Is the CCSD density matrix that of any state? HCCBO with C2–H at 1.3 Å, (8e, 8o)

The model geometry is linear, with these bond lengths in Å: B–O 1.21; B–C1 1.49; C1–C2 1.21; C2–H 1.07. From there C2–H is set to 1.3 Å, the pieces moving rigidly. H is the Coulomb Hamiltonian of 8 electrons in the 8 natural orbitals of a ¹A₁ CASSCF/def2-SVP solution, with 9 inner orbitals (7 a₁, 1 b₁, 1 b₂) kept full. This finite model is defined by its integrals in double precision, and its lower bounds say nothing about the continuum.

Orbitals (C2v labels; main atomic weights):
1 (a₁): σ(C1–C2); C1 2p 34%, C2 2s 28%, C2 2p 20%
2 (a₁): σ(C2–H); H 1s 42%, C2 2p 35%
3 (b₁), 4 (b₂): π(C1–C2); C1 2p 51%, C2 2p 46%
5 (b₁), 6 (b₂): π*(C1–C2); C2 2p 53%, C1 2p 44%
7 (a₁): σ*(C2–H); H 1s 53%, C2 2s 31%
8 (a₁): σ*(C1–C2); C1 2s 36%, C2 2p 29%, C2 2s 15%

The determinant Φ with occupations |22220000⟩ lies at −175.6896 hartree. E is H's lowest singlet eigenvalue, in millihartree (mEh) from there, and −E will be called the correlation energy. Which positivity conditions do the CCSD moments break, and does that take the CCSD energy below E?

Energy bounds are rounded outwards (lower ones down, upper ones up), and the Hartree–Fock, MP2, CCSD and CCSD(T) energies towards E. The bounds' gaps, and the percentages that follow, come from the printed numbers.

⟨H⟩ is linear in the one- and two-electron density matrices (the moments), so its minimum under conditions that every state obeys is a lower bound, here certified in interval arithmetic. The minimizing moments are called the optimum. With annihilators a, occupations n = a†a and their total N, ⟨B†B⟩ ≥ 0 for any linear combination B of monomials aa (D), a†a† (Q) or a†a (G). For aaa (T1) or a†aa (T2), the three-electron terms cancel in ⟨B†B + BB†⟩ ≥ 0. The moments are spin-invariant, and obey the sum rules ⟨X(N − 8)⟩ = ⟨XS_z⟩ = 0 for X = 1 or a†a.

Full CI (492 ¹A₁ functions) gives a state Ψ with the leading weights |22220000⟩ 0.911, |22111100⟩ 0.019, |22022000⟩ 0.016, |22200200⟩ 0.016, |20220020⟩ 0.013, |12121001⟩ 0.0038. Ψ proves E ≤ −135.678 and is numerically exact, so a lower bound's gap to that is its own slack. MP2, CCSD (iterated from the CISD amplitudes) and CCSD(T) are floating-point values for the same H, on the restricted Hartree–Fock solution that Φ relaxes to. Its HOMO–LUMO gap is 0.73 hartree. In mEh from Φ, it lies at −0.210, MP2 at −119.625, CCSD at −133.831 and CCSD(T) at −134.429.

The CCSD moments are symmetrized matrix elements between its left (Λ) and right states. They obey the sum rules and give its energy, but since the two states differ, squares need not be positive. Like the optima, they are uncertified. In this selection, n with no arrow counts both spins, and S is an orbital's spin.
rounded mean of | Ψ | CCSD | DQG+T1+T2 | DQG
n₁ | 1.983 | 1.983 | 1.982 | 1.978
n₂ | 1.961 | 1.962 | 1.961 | 1.955
n₃, n₄ | 1.935 | 1.938 | 1.933 | 1.925
n₅, n₆ | 0.065 | 0.062 | 0.067 | 0.076
n₇ | 0.040 | 0.039 | 0.041 | 0.046
n₈ | 0.016 | 0.015 | 0.016 | 0.019
a†₅↑a†₅↓a₃↓a₃↑ | −0.128 | −0.126 | −0.129 | −0.131
a†₇↑a†₇↓a₂↓a₂↑ | −0.117 | −0.117 | −0.118 | −0.125
a†₈↑a†₈↓a₁↓a₁↑ | −0.035 | −0.035 | −0.035 | −0.053
S₃·S₅ | −0.014 | −0.013 | −0.014 | −0.015
S₃·S₄ | −0.008 | −0.008 | −0.009 | −0.012

An eigenvalue is the least value of a condition's mean square over B with coefficients of norm 1. For the CCSD moments:
condition | eigenvalue | its operator B
D | −0.00032 | 0.70 a₅↓a₅↑ − 0.70 a₆↓a₆↑ + …
Q | −0.00032 | 0.70 a†₃↑a†₃↓ − 0.70 a†₄↑a†₄↓ + …
G | −0.00025 | 0.70 a†₃↑a₅↓ − 0.70 a†₄↑a₆↓ + …
T1 | above −10⁻⁵ | –
T2 | −0.00012 | 0.50 n₆↑a₄↑ + 0.33 a†₅↑a₆↑a₃↑ + 0.28 a†₅↓a₆↓a₃↑ + 0.27 n₆↓a₄↑ + 0.23 a†₆↓a₆↑a₄↓ + …

CCSD violates D, for example on orbitals 3, 4 [π(C1–C2)] and 5, 6 [π*(C1–C2)]. Take B₁ = a₄↓a₃↑, B₂ = a₄↑a₃↓ and B₃ = a₆↓a₅↑.
rounded mean of | Ψ | CCSD
B₁†B₁ = n₃↑n₄↓ | 0.94408 | 0.94557
B₂†B₂ = n₃↓n₄↑ | 0.94408 | 0.94557
B₃†B₃ = n₅↑n₆↓ | 0.00923 | 0.00748
B₁†B₂ = a†₃↑a†₄↓a₄↑a₃↓ | −0.00529 | −0.00551
B₁†B₃ = a†₃↑a†₄↓a₆↓a₅↑ | −0.08097 | −0.07823
B₂†B₃ = a†₃↓a†₄↑a₆↓a₅↑ | 0.03348 | 0.03427
For B = 2B₁ − B₂ + 23B₃, the last column gives ⟨B†B⟩ = 4×0.94557 + 0.94557 + 529×0.00748 + 4×0.00551 − 92×0.07823 − 46×0.03427 = −0.06677, against 0.63491 in Ψ.

CCSD violates Q, for example on orbitals 3, 4 [π(C1–C2)] and 5, 6 [π*(C1–C2)]. Take B₁ = a†₅↑a†₆↓, B₂ = a†₅↓a†₆↑ and B₃ = a†₃↑a†₄↓.
rounded mean of | Ψ | CCSD
B₁†B₁ = (1−n₅↑)(1−n₆↓) = 1 − n₅↑ − n₆↓ + n₅↑n₆↓ | 0.94387 | 0.94545
B₂†B₂ = (1−n₅↓)(1−n₆↑) = 1 − n₅↓ − n₆↑ + n₅↓n₆↑ | 0.94387 | 0.94545
B₃†B₃ = (1−n₃↑)(1−n₄↓) = 1 − n₃↑ − n₄↓ + n₃↑n₄↓ | 0.00922 | 0.00748
B₁†B₂ = a₆↓a₅↑a†₅↓a†₆↑ = a†₅↓a†₆↑a₆↓a₅↑ | −0.00529 | −0.00551
B₁†B₃ = a₆↓a₅↑a†₃↑a†₄↓ = a†₃↑a†₄↓a₆↓a₅↑ | −0.08097 | −0.07823
B₂†B₃ = a₆↑a₅↓a†₃↑a†₄↓ = a†₃↑a†₄↓a₆↑a₅↓ | 0.03348 | 0.03427
For B = 2B₁ − B₂ + 23B₃, the last column gives ⟨B†B⟩ = 4×0.94545 + 0.94545 + 529×0.00748 + 4×0.00551 − 92×0.07823 − 46×0.03427 = −0.06737, against 0.62857 in Ψ.

CCSD violates G, for example on orbitals 3, 4 [π(C1–C2)] and 5, 6 [π*(C1–C2)]. Take B₁ = a†₅↑a₄↓, B₂ = a†₆↑a₃↓ and B₃ = a†₃↑a₆↓.
rounded mean of | Ψ | CCSD
B₁†B₁ = n₄↓(1−n₅↑) = n₄↓ − n₄↓n₅↑ | 0.94306 | 0.94450
B₂†B₂ = n₃↓(1−n₆↑) = n₃↓ − n₃↓n₆↑ | 0.94306 | 0.94450
B₃†B₃ = (1−n₃↑)n₆↓ = n₆↓ − n₃↑n₆↓ | 0.00831 | 0.00647
B₁†B₂ = a†₄↓a₅↑a†₆↑a₃↓ = −a†₄↓a†₆↑a₅↑a₃↓ | 0.00217 | 0.00222
B₁†B₃ = a†₄↓a₅↑a†₃↑a₆↓ = −a†₃↑a†₄↓a₆↓a₅↑ | 0.08097 | 0.07823
B₂†B₃ = a†₃↓a₆↑a†₃↑a₆↓ = −a†₃↑a†₃↓a₆↓a₆↑ | 0.01372 | 0.01376
For B = 4B₁ + B₂ − 46B₃, the last column gives ⟨B†B⟩ = 16×0.94450 + 0.94450 + 2116×0.00647 + 8×0.00222 − 368×0.07823 − 92×0.01376 = −0.28978, against 2.57414 in Ψ.

The lower bounds L are:
conditions | L | gap over −E | seconds
DQ | −809.413 | 497% | 0.2
DQG | −151.421 | 12% | 0.3
DQG+T1 | −141.115 | 4.0% | 0.6
DQG+T1+T2 | −136.614 | 0.69% | 2.8
Each comes with an identity ⟨H⟩ − L = a sum of squares, which holds for any moments that obey the sum rules. Split by condition, the certificates found give, in mEh:
certificate | moments | D | Q | G | T1 | T2 | rounding | ⟨H⟩ − L
DQ | Ψ | 357.495 | 316.239 | – | – | – | 0.001 | 673.735
DQ | CCSD | 356.888 | 318.694 | – | – | – | 0.000 | 675.582
DQG | Ψ | 1.395 | 2.386 | 11.960 | – | – | 0.002 | 15.743
DQG | CCSD | 1.358 | 2.327 | 13.904 | – | – | 0.001 | 17.590
DQG+T1 | Ψ | 0.143 | 0.112 | 2.581 | 2.600 | – | 0.001 | 5.437
DQG+T1 | CCSD | 0.034 | 0.025 | 4.856 | 2.368 | – | 0.001 | 7.284
DQG+T1+T2 | Ψ | 0.008 | 0.013 | 0.387 | 0.004 | 0.523 | 0.001 | 0.936
DQG+T1+T2 | CCSD | 0.012 | 0.002 | 1.731 | 0.005 | 1.032 | 0.001 | 2.783

CCSD is at least 1.847 mEh above E (about 1.4% of −E), although no state has its moments. CCSD(T) is at least 1.249 mEh above E (about 0.92% of −E). MP2 is at least 16.053 mEh above E (about 12% of −E).